Moment hierarchy for the mixed-spin (3/2, 1/2) Heisenberg model on a 2/7-depleted simple cubic lattice, J = (−0.3, −1, 1, 0.5)

Spins 3/2 (A sites) and 1/2 (B and C sites) sit on an infinite simple cubic lattice with 2/7 of its sites removed. Its 3D cell has five sites (A1, A2, B1, B2, C), and B2(1,0,0) is B2 shifted by (1,0,0) cells. Each cell's eleven bonds form four symmetry classes:
class 1, J₁ = −0.3: A1–B2, A1–B2(1,0,0), A2–B1, A2–B1(−1,0,0) (making chains)
class 2, J₂ = −1: A1–C, A1–C(1,0,0), A2–C(0,0,−1), A2–C(−1,0,−1) (making one-dimensional strands)
class 3, J₃ = 1: A1–B1, A2–B2 (making dimers)
class 4, J₄ = 0.5: B1–B2(0,−1,0) (making dimers)
H = Σ J Sᵢ·Sⱼ counts each bond once, with ħ = 1. Bound the ground-state energy per site, e.

Bounds and proved ranges are rounded outwards (lower ends down, upper ends up). Gaps and percentages come from the printed numbers.

Let c₁, c₂, c₃, c₄ be the means of ⟨S·S⟩ over each class. Then e = −0.24 c₁ − 0.8 c₂ + 0.4 c₃ + 0.1 c₄. Adding angular momenta shows −c₁ ≥ −3/4 on a bond, −c₂ ≥ −3/4 on a bond, c₃ ≥ −5/4 on a bond and c₃ + c₄ ≥ −3/2 on a two-arm star (B1, B2(0,−1,0), A1). Multiplying by 0.24, 0.8, 0.3 and 0.1 and summing gives e ≥ −1.3050.

Any state bounds e from above. These repeat a unit along the given cell vectors, perhaps with commuting or disjoint gates on top, so that interval arithmetic can evaluate them on the infinite lattice.
optimized unit | repeated by | e ≤
ten unentangled spins | (1,0,2) (1,0,0) (0,1,0) | −1.105 + 10⁻⁶
ten spins with 22 commuting gates exp(−iθSᶻSᶻ), one a bond, in local axes | (1,0,2) (1,0,0) (0,1,0) | −1.1885
one 10-site cluster | (1,0,2) (1,0,0) (0,1,0) | −1.1911
one 10-site cluster joined by two 3-site and one 2-site gate | (1,0,2) (1,0,0) (0,1,0) | −1.1933

The matrix ⟨P†Q⟩ over any list of operators is positive semidefinite in every state. A ground state averaged over symmetries keeps its energy, so entries can be equated under translations and 4 point operations, and many vanish or coincide by spin symmetries and time reversal. Optimizing over the remaining entries, or moments, is a semidefinite program, whose dual certificate is verified in interval arithmetic. Lists are centred on A1, B1 and C, with 1 included, and reach is the sum of an operator's sites' distances from the centre, in bonds. For example, with A1, B2, C as sites 0 to 2, the matrix's real part, summed over components, includes
P \ Q | S₀ | S₁ | S₂ | iS₀×S₁ | iS₀×S₂
S₀ | 15/4 | c₁ | c₂ | −c₁ | −c₂
S₁ | c₁ | 3/4 | ⟨S₁·S₂⟩ | c₁ | 0
S₂ | c₂ | ⟨S₁·S₂⟩ | 3/4 | 0 | c₂
iS₀×S₁ | −c₁ | c₁ | 0 | 15/8 − (1/2)c₁ | (15/4)⟨S₁·S₂⟩ − Re⟨(S₀·S₁)(S₀·S₂)⟩
iS₀×S₂ | −c₂ | 0 | c₂ | (15/4)⟨S₁·S₂⟩ − Re⟨(S₀·S₁)(S₀·S₂)⟩ | 15/8 − (1/2)c₂

rung | operators added (how many at each centre) | moments | e ≥ | relative gap to −1.1933 | uncertified c₁, c₂, c₃, c₄ | seconds
1 | Sᵢ to reach 1 (6+5+5) | 16 | −2.4900 | 109% | 1.68, 1.68, −1.68, −0.75 | <0.1
2 | Sᵢ to reach 2 (16+17+17) | 70 | −2.4900 | 109% | 1.68, 1.68, −1.68, −0.75 | <0.1
3 | Sᵢ·Sⱼ on bonds to reach 3 (20+19+20) | 181 | −1.2985 | 8.8% | 0.71, 0.75, −1.22, −0.42 | <0.1
4 | Sᵢ×Sⱼ on bonds to reach 3 (20+19+20) | 386 | −1.2294 | 3.0% | 0.66, 0.73, −1.15, −0.25 | 0.2
5 | rank-2 SᵢSⱼ on bonds to reach 3 (20+19+20) | 386 | −1.2294 | 3.0% | 0.66, 0.73, −1.15, −0.25 | 0.2
6 | products of spins two steps apart to reach 2 (60+54+54) | 1181 | −1.2180 | 2.1% | 0.67, 0.73, −1.13, −0.24 | 0.7
7 | three-spin products to reach 2 (40+24+24) | 1197 | −1.2159 | 1.9% | 0.67, 0.73, −1.12, −0.24 | 1
8 | Sᵢ to reach 4 (82+81+79); Sᵢ·Sⱼ on bonds to reach 5 (52+55+52) | 3774 | −1.2090 | 1.3% | 0.66, 0.73, −1.12, −0.23 | 17
Rank 2 is the symmetric traceless part of the tensor product, and pairs two steps apart get all three products. Three-spin products live on connected triples, as Sᵢ(Sⱼ·Sₖ) and Sᵢ·(Sⱼ×Sₖ). The levels of a two-arm star require c₃ + c₄ ≥ −1.5, but rungs 1, 2 and 3 have −2.43, −2.43 and −1.64. Rung 4 has −1.40.

Starting from rung 7's −1.2159, each group of operators is either dropped or extended by one shell, and the extensions' gains were used to choose rung 8:
operators | e ≥ if dropped | next reach (how many) | moments | e ≥ if extended
Sᵢ | −1.2227 | 3 (40+39+37) | 1585 | −1.2114
Sᵢ·Sⱼ on bonds | −1.2162 | 5 (52+55+52) | 1947 | −1.2155
Sᵢ×Sⱼ on bonds | −1.2187 | 5 (52+55+52) | 2691 | −1.2118
rank-2 SᵢSⱼ on bonds | −1.2159 | not run | – | –
products of spins two steps apart | −1.2189 | not run | – | –
three-spin products | −1.2180 | 3 (100+84+88) | 1692 | −1.2136
Dropping Sᵢ costs most, 0.0068 or 30% of that rung's gap. Of the extensions that were run, that of Sᵢ gains most, 0.0045 or 20% of that rung's gap. Adding Sᵢ·Sⱼ on bonds gained 1.1915 at first, but only 0.0003 of that is lost by dropping them now.

Rung 8 raises the −1.3050 worked out above to −1.2090, with a separate certificate that isn't printed. So −1.2090 ≤ e ≤ −1.1933, which is 0.0883 to 0.1040 below the unentangled state's −1.105. Quantum Monte Carlo on 960 sites at temperature 1/20 gives an uncertified −1.2002 ± 0.0003, 56% of the way from the lower bound to the upper. Minimizing and maximizing a mean under rung 7 and e ≤ −1.1933 bounds it too.
symmetry-averaged mean | rung 8, uncertified | best trial state | proved range
c₁ | 0.658 | 0.630 | 0.535 to 0.735
c₂ | 0.726 | 0.726 | 0.686 to 0.746
c₃ | −1.118 | −1.095 | not run
c₄ | −0.230 | −0.236 | −0.387 to 0.011
S·S on A1–A2 (2 steps) | −2.343 | not run | −2.650 to −1.822
S·S on A1–A1(1,0,0) (2 steps) | 2.065 | not run | 1.664 to 2.230
S·S on A1–B1(1,0,0) (3 steps) | −0.635 | not run | −0.844 to −0.369
S·S on A1–C(0,0,−1) (3 steps) | −0.796 | not run | not run
S·S on A1–C(1,1,0) (4 steps) | 0.748 | not run | not run

At other values of J₄, rung 7 and a state with commuting gates, its repeating unit and angles chosen afresh for each row, give these bounds, beside the rung's uncertified means:
J₄ | e ≥ | e ≤ | relative gap | c₁ | c₂ | c₃ | c₄ | S·S on A1–A2
−0.1 | −1.1981 | −1.1707 | 2.3% | 0.66 | 0.72 | −1.14 | 0.19 | −2.43
0.1 | −1.1982 | −1.1708 | 2.3% | 0.66 | 0.72 | −1.14 | −0.20 | −2.43
0.3 | −1.2066 | −1.1793 | 2.3% | 0.66 | 0.73 | −1.13 | −0.22 | −2.44
0.7 | −1.2260 | −1.1985 | 2.3% | 0.67 | 0.73 | −1.11 | −0.26 | −2.45
0.9 | −1.2368 | −1.2093 | 2.3% | 0.67 | 0.73 | −1.10 | −0.28 | −2.46
1.3 | −1.2606 | −1.2330 | 2.2% | 0.67 | 0.73 | −1.08 | −0.32 | −2.47